Zero-point isotope shift between ⁶³Cu³²S and ⁶⁵Cu³²S

The ²Π state of ⁶³Cu³²S, not rotating and with electron spin ignored, is modelled in cm⁻¹ on the whole line by

H = −1.55848 d²/dx² + V, V = 22900y² − 1000y³ + 3400y⁴ − 500y⁵, y = 1 − e⁻ˣ < 1.

Here x = 1.4(r − 2.103) for a bond length r in Å, and the reduced mass 21.2008 u gives the kinetic coefficient K = 1.55848. V was fitted to CCSD(T)/def2-TZVPP energies from 1.87 to 2.46 Å (rms error 2 cm⁻¹ about its unrounded minimum) and made to keep a single well outside that range; the rounded numbers define H.

For ⁶⁵Cu³²S (reduced mass 21.4229 u) V is the same and K = 1.54232. With E(K) the lowest eigenvalue, bound Δ = E(1.55848) − E(1.54232), and the rms spread of r in ⁶³Cu³²S. All claims are about this model, not about experiment.

Bounds, including derived ones and any figure marked "at least", are rounded outwards (lower ones down, upper ones up). Percentages of Δ come from the printed bounds, and ⟨V⟩ is the printed upper bound less the kinetic energy.

Sturm's theorem gives V ≥ 22847(y − 8×10⁻⁵)² − 0.05, a Morse curve, so at each K used below

E(K) ≥ 0.99992√(22847K) − K/4 − 0.05.

This is 188.242 for ⁶³Cu³²S and 187.265 for ⁶⁵Cu³²S. The state exp(−px − be⁻ˣ) has kinetic energy Kp/2. For ⁶³Cu³²S, p = 120.87 and b = 121.4 give 94.18674 and ⟨V⟩ ≈ 94.49367, so E ≤ 188.68041, with energy variance 0.6530. For ⁶⁵Cu³²S, p = 121.47 and b = 122 give 93.67281 and ⟨V⟩ ≈ 94.02808, so E ≤ 187.70089, with energy variance 0.6708. From V ≥ 22900(y − 0.0003)² − 1, the next levels are at least 562 and 559.1. Temple's inequality subtracts 0.6530/373.32 and 0.6708/371.40, leaving the lower bounds 188.67865 and 187.69907.

Subtracting gives 0.54 ≤ Δ ≤ 1.42 with the Morse bound. But H is linear in K, so E(K) is concave, and the slope Δ/0.01616 lies between those of chords reaching a distance h further out on either side, to fictitious masses. Errors in E are then multiplied by 0.01616/h, while curvature costs more as h grows. With h = 0.2, the Morse formula gives E(1.75848) ≥ 199.933 and E(1.34232) ≥ 174.723, so

(199.933 − 188.68041)/0.2 ≤ Δ/0.01616 ≤ (187.70089 − 174.723)/0.2, or 0.90 ≤ Δ ≤ 1.05.

The table repeats this with three grades of bound on E, each also calculated at the fictitious masses. The last multiplies the trial state by a sextic in y (4 ms per mass), which gives [188.6798839, 188.6798840] and [187.7003409, 187.7003411] for the two real ones.

Δ from | Morse | Temple | Temple, 7 functions
subtraction | [0.54, 1.42] | [0.9777, 0.9814] | [0.9795428, 0.9795431]
h = 0.8 | [0.86, 1.17] | [0.87, 1.17] | [0.87, 1.17]
h = 0.2 | [0.90, 1.05] | [0.947, 1.017] | [0.947, 1.017]
h = 0.06 | [0.84, 1.11] | [0.967, 0.993] | [0.967, 0.992]
h = 0.02 | [0.61, 1.34] | [0.972, 0.987] | [0.973, 0.986]
h = 0.003 | [−1.4, 3.4] | [0.967, 0.992] | [0.9765, 0.9826]

With the Morse bound, chords at h = 0.2 narrow the width from 90% of Δ to 15%. With Temple's, subtraction (0.38% of Δ) beats the best chords (1.5%, at h = 0.02). With 7 functions, subtraction (3.1×10⁻⁵% of Δ) beats the best chords (0.62%, at h = 0.003). The table's best ends give 0.9795428 ≤ Δ ≤ 0.9795431 cm⁻¹. The harmonic rule √22900·(√1.55848 − √1.54232) = 0.98199 is too high by at least 0.0024; less the Morse term 0.01616/4 it is 0.97795, too low by at least 0.0015.

The slope dE/dK is ⟨−d²/dx²⟩. Chords to K = 1.55848 ± 0.002, with 11 functions, put it between 60.437 and 60.477, so Heisenberg's inequality gives Var x ≥ 1/(4·60.477). In the other direction, the sum rule Σₙ(Eₙ − E₀)|x₀ₙ|² = 1.55848 gives Var x ≤ 1.55848/(E₁ − E₀). From V ≥ 22900y² − 3, E₂ ≥ 931, and Lehmann's method with 10 functions proves E₁ − E₀ ≥ 375.187. Dividing by the scale 1.4 Å⁻¹, the rms spread of r in ⁶³Cu³²S lies in [4.592, 4.604] pm. A grid solution has 4.598 pm, with 0.45% of the sum rule beyond n = 1 (both uncertified). The harmonic value 4.58747 pm is too low by at least 0.0045 pm.

Gaps and ratios use the printed bounds unless stated. Intermediate decimals and uncertified values are each rounded from full precision.